Replacing the long-range repulsion in an 11-dot piece of the triangular lattice by a short-range lower bound

The dots, with one orbital each, lie on a triangular grid:

 1   2   3   4   5
       6       7   8
     9  10      11

The 15 nearest-neighbour bonds are 1–2–3–4–5, 7–8, 9–10, 2–6, 3–6, 4–7, 5–7, 5–8, 6–9, 6–10, 7–11 and 8–11. The Hamiltonian is H = −t Σ hᵢⱼ + U Σ nᵢ↑nᵢ↓ + Σ Vᵢⱼnᵢnⱼ, where hᵢⱼ = Σσ (c†ᵢσ cⱼσ + h.c.) hops along a bond. Here t = 1 and U = 20, so energies are in units of t. The last sum has each pair of dots once. At r spacings apart, Vᵢⱼ is 8/r rounded to 0.01.

E₀ is the lowest energy of this finite extended Hubbard model with four electrons. How much of the repulsion can a short-range model keep, while staying below it as an operator?

Bounds are rounded outwards (lower ones down, upper ones up), and the uniform repulsion W is rounded down. Errors come from the printed numbers.

Up to one-body terms the repulsion is ½Σᵢⱼ Vᵢⱼnᵢnⱼ, with Vᵢᵢ = U. Some of its rows are:
dot 1: 20.00, 8.00, 4.00, 2.67, 2.00, 4.62, 2.22, 1.75, 4.00, 3.02, 1.84
dot 2: 8.00, 20.00, 8.00, 4.00, 2.67, 8.00, 3.02, 2.22, 4.62, 4.00, 2.31
dot 3: 4.00, 8.00, 20.00, 8.00, 4.00, 8.00, 4.62, 3.02, 4.00, 4.62, 3.02
dot 4: 2.67, 4.00, 8.00, 20.00, 8.00, 4.62, 8.00, 4.62, 3.02, 4.00, 4.00
dot 5: 2.00, 2.67, 4.00, 8.00, 20.00, 3.02, 8.00, 8.00, 2.31, 3.02, 4.62
dot 6: 4.62, 8.00, 8.00, 4.62, 3.02, 20.00, 4.00, 2.67, 8.00, 8.00, 3.02

Put xᵢ = nᵢ − ρᵢ, with ρ = (0.86, 0.14, 0.07, 0.35, 0.47, 0.16, 0.19, 0.37, 0.57, 0.25, 0.57) rounded from the density of H's numerical ground state, so that Σxᵢ = 0; all eigenvalues below are on such neutral vectors. If V − W is positive semidefinite on them, dropping ½x·(V − W)x can only lower the energy. This is Onsager's argument, and it leaves the repulsion W and a one-body potential. The simpler model's ground state, tried in the full H, also gives an upper bound. A uniform on-site W can be as large as V's least eigenvalue, 9.196, whose charge pattern is (0.12, −0.28, 0.54, −0.59, 0.31, −0.17, 0.26, −0.26, 0.08, −0.005, −0.004). With W = 9.19, the dropped term's mean in H's numerical ground state is spread over V's eigenvectors as follows.

eigenvalue v | ⟨x²⟩ along it | ½(v − 9.19)⟨x²⟩
9.196 | 0.2563 | 0.001
9.888 | 0.2186 | 0.076
10.251 | 0.4038 | 0.214
11.036 | 0.1917 | 0.177
11.713 | 0.3538 | 0.446
13.263 | 0.2475 | 0.504
15.370 | 0.1736 | 0.536
19.204 | 0.0834 | 0.418
21.500 | 0.0517 | 0.318
32.268 | 0.0208 | 0.240

A small semidefinite program then chooses, for each of three ranges, a W that is positive semidefinite on neutral vectors and makes that mean nearly least, and V − W ⪰ 0 is checked exactly after rounding. The longest-ranged W is not shown. The table has each entry where some W isn't 0.

dot or pair | V | W on-site | W up to one bond
1 | 20.00 | 13.45 | 14.01
2 | 20.00 | 7.84 | 12.56
3 | 20.00 | 7.12 | 14.28
4 | 20.00 | 9.73 | 13.78
5 | 20.00 | 9.98 | 13.73
6 | 20.00 | 9.46 | 13.22
7 | 20.00 | 9.75 | 13.01
8 | 20.00 | 8.90 | 14.88
9 | 20.00 | 11.47 | 15.52
10 | 20.00 | 11.64 | 13.43
11 | 20.00 | 11.48 | 15.32
1–2 | 8.00 | 0 | 1.58
2–3 | 8.00 | 0 | 2.78
2–6 | 8.00 | 0 | 2.18
3–4 | 8.00 | 0 | 2.82
3–6 | 8.00 | 0 | 2.46
4–5 | 8.00 | 0 | 2.40
4–7 | 8.00 | 0 | 2.06
5–7 | 8.00 | 0 | 1.80
5–8 | 8.00 | 0 | 2.55
6–9 | 8.00 | 0 | 2.81
6–10 | 8.00 | 0 | 2.13
7–8 | 8.00 | 0 | 2.39
7–11 | 8.00 | 0 | 2.61
8–11 | 8.00 | 0 | 3.47
9–10 | 8.00 | 0 | 3.24

Each interacting model's energy is certified by Cholesky factorization in every spin sector, in about 1.1 s. The best determinant found, with Sᶻ = 1, gives 13.623, which is 0.446 above the last row's upper bound. Errors are measured from that bound, as shares of this correlation energy.

W | largest eigenvalue of V − W | dropped term's mean in H's state | Σ⟨nᵢ↑nᵢ↓⟩ in the simpler model | E₀ ≥ | E₀ ≤ | lower bound's error
none (Hartree) | 32.27 | 12.126 | 0.99 | −11.896 | 44.262 | 5622%
uniform on-site | 23.08 | 2.930 | 0.05 | 8.756 | 16.598 | 991%
on-site | 22.41 | 1.841 | 0.04 | 9.453 | 17.090 | 835%
up to one bond | 12.39 | 0.566 | 0.01 | 12.534 | 13.300 | 144%
up to two bonds | 7.63 | 0.293 | 0.01 | 12.861 | 13.205 | 71%
all of V | 0.00 | 0.000 | 0.01 | 13.176 | 13.177 | –

A lower bound loses the dropped mean plus whatever the simpler model gains by relaxing: in the row “on-site”, 1.841 + 1.883 = 3.724. Cutting V off in the fluctuations x, while keeping the one-body potential, isn't safe. Taking U alone or U and the bonds' Vᵢⱼ as W leaves least eigenvalues of −10.80 and −11.67 in V − W, and gives energies of about 19.356 and 12.812, the first of which is above E₀.